Grand potential of free fermions on a three-dimensional net with coordination 4 and 6 at T = 1/2

The infinite net has sites A, B and C in each cell (r₁,r₂,r₃). The bonds are A–A(0,1,0), A–B, A–B(1,0,0), A–B(0,−1,0), A–C(0,0,−1), B–B(0,1,0), B–C, C–C(0,1,0) and their translates, where a bare letter means cell 0. Spinless fermions hop with the one-particle matrix h, whose elements are −1 on every bond, at zero chemical potential. With Boltzmann's constant 1, bound W = −T ln 2 − Ω, where Ω is the grand potential per site.

Bounds are rounded outwards (lower ones down, upper ones up), and the gaps between them come from the printed numbers.

Over h's eigenvalues ε, Ω = ⟨ε⟩/2 − T⟨ln 2cosh(ε/2T)⟩. So W is the mean of g(x) = (1/2) ln cosh(√x) over the spectrum of x = h². As a sum of T ln(1 + x/ν²) over Matsubara frequencies ν, g has derivatives of alternating sign. The largest absolute row sum of h is 6, so x ≤ 36.

Summing the squares in a row of hᵏ gives the diagonal of h²ᵏ.
At A and B, h²: 6×1² = 6; h⁴: 6² + 8×2² + 12×1² = 80; h⁶: 2×15² + 3×13² + 11² + 6² + 2×4² + 24×3² + 3×2² + 18×1² = 1392; h⁸: 80² + 2×44² + 4×40² + 2×32² + 4×29² + 4×23² + 4×20² + 16² + 12×8² + 2×7² + 12×6² + 34×4² + 14×2² + 16×1² = 27970.
At C, h²: 4×1² = 4; h⁴: 4² + 4×2² + 8×1² = 40; h⁶: 2×11² + 2×9² + 16×3² + 20×1² = 568; h⁸: 40² + 4×32² + 6×20² + 2×16² + 2×8² + 4×7² + 8×6² + 36×4² + 12×2² + 16×1² = 9860.

For k = 0, 1, …, the moments mₖ = ⟨xᵏ⟩ begin 1, 16/3, 200/3, 3352/3, 65800/3, 1428256/3, 33187040/3, 269573300. The means of (36 − x)xᵏ begin 92/3, 376/3, 3848/3, 54872/3, 940544/3, 18230176/3.

A Gauss, Radau or Lobatto rule replaces the spectrum by a few weighted nodes with the same moments up to order K, fixing none, one or both ends of x's range as nodes. The others are the roots of a polynomial that is orthogonal under the weight which vanishes at those ends. The rule integrates a Hermite interpolant of g, whose remainder has one sign, so rules with a node at 0 give lower bounds and the others upper bounds.
K = 1: Lobatto gives (23/27) g(0) + (4/27) g(36), so W ≥ 0.393.
   Gauss gives g(16/3), so W ≤ 0.814.
K = 2: Radau gives (43/75) g(0) + (32/75) g(25/2), so W ≥ 0.606.
   Radau gives 0.9609 g(94/23) + (43/1101) g(36) ≈ 0.647 + 0.104, so W ≤ 0.751.
K = 3: Lobatto gives 0.5117 g(0) + 0.4753 g(481/47) + 0.01303 g(36) ≈ 0 + 0.5959 + 0.0346, so W ≥ 0.630.
   Gauss, from the roots of 43x² − 857x + 1704, gives 0.7998 g(2.240) + 0.2002 g(17.69) ≈ 0.341 + 0.352, so W ≤ 0.693.
K = 4: Radau, from the roots of 213x² − 5975x + 30064, gives 0.4124 g(0) + 0.4889 g(6.571) + 0.09873 g(21.48) ≈ 0 + 0.4586 + 0.1946, so W ≥ 0.653.
   Radau, from the roots of 6645x² − 112543x + 182024, gives 0.74365 g(1.811) + 0.25112 g(15.125) + 0.0052283 g(36) ≈ 0.2670 + 0.4013 + 0.0139, so W ≤ 0.683.
K = 5: Lobatto, from the roots of 91012x² − 2226517x + 9504327, gives 0.3775 g(0) + 0.4839 g(5.509) + 0.13632 g(18.955) + 0.002317 g(36) ≈ 0 + 0.402 + 0.250 + 0.006, so W ≥ 0.658.
   Gauss, from the roots of 37192x³ − 1342027x² + 11203249x − 11838056, gives 0.64133 g(1.2324) + 0.306043 g(10.6894) + 0.05263 g(24.16) ≈ 0.1668 + 0.3945 + 0.1111, so W ≤ 0.673.

Gaps are relative to the last row's midpoint, W ≈ 0.666, and some odd K are skipped.
K | W ≥ | W ≤ | gap/W
6 | 0.6632 | 0.6703 | 1.1%
7 | 0.6643 | 0.6679 | 0.54%
8 | 0.6654 | 0.6673 | 0.29%
10 | 0.66601 | 0.66652 | 0.077%
12 | 0.66616 | 0.66631 | 0.023%
14 | 0.666203 | 0.666244 | 0.0062%
These rules and 14 exact moments took 0.4 s. The high-temperature series begins 4/3 − 25/9 + 1676/135 − 3995/54 ≈ −63.01, with growing terms. Over a range of T, K = 8 gives:
T | W ≥ | W ≤
2 | 0.298883 | 0.298884
1 | 0.486584 | 0.486609
1/2 | 0.6654 | 0.6673
1/4 | 0.785 | 0.801
1/8 | 0.849 | 0.883

The derivatives of ½√x tanh(√x/2T) and of √x alternate too. At K = 14, the first gives the energy −0.89125 ≤ ⟨H − μN⟩ ≤ −0.89089 per site, hence for the entropy s = (⟨H − μN⟩ − Ω)/T, 0.24305 ≤ s ≤ 0.24386. The second gives −0.957 ≤ Ω ≤ −0.933 at T = 0.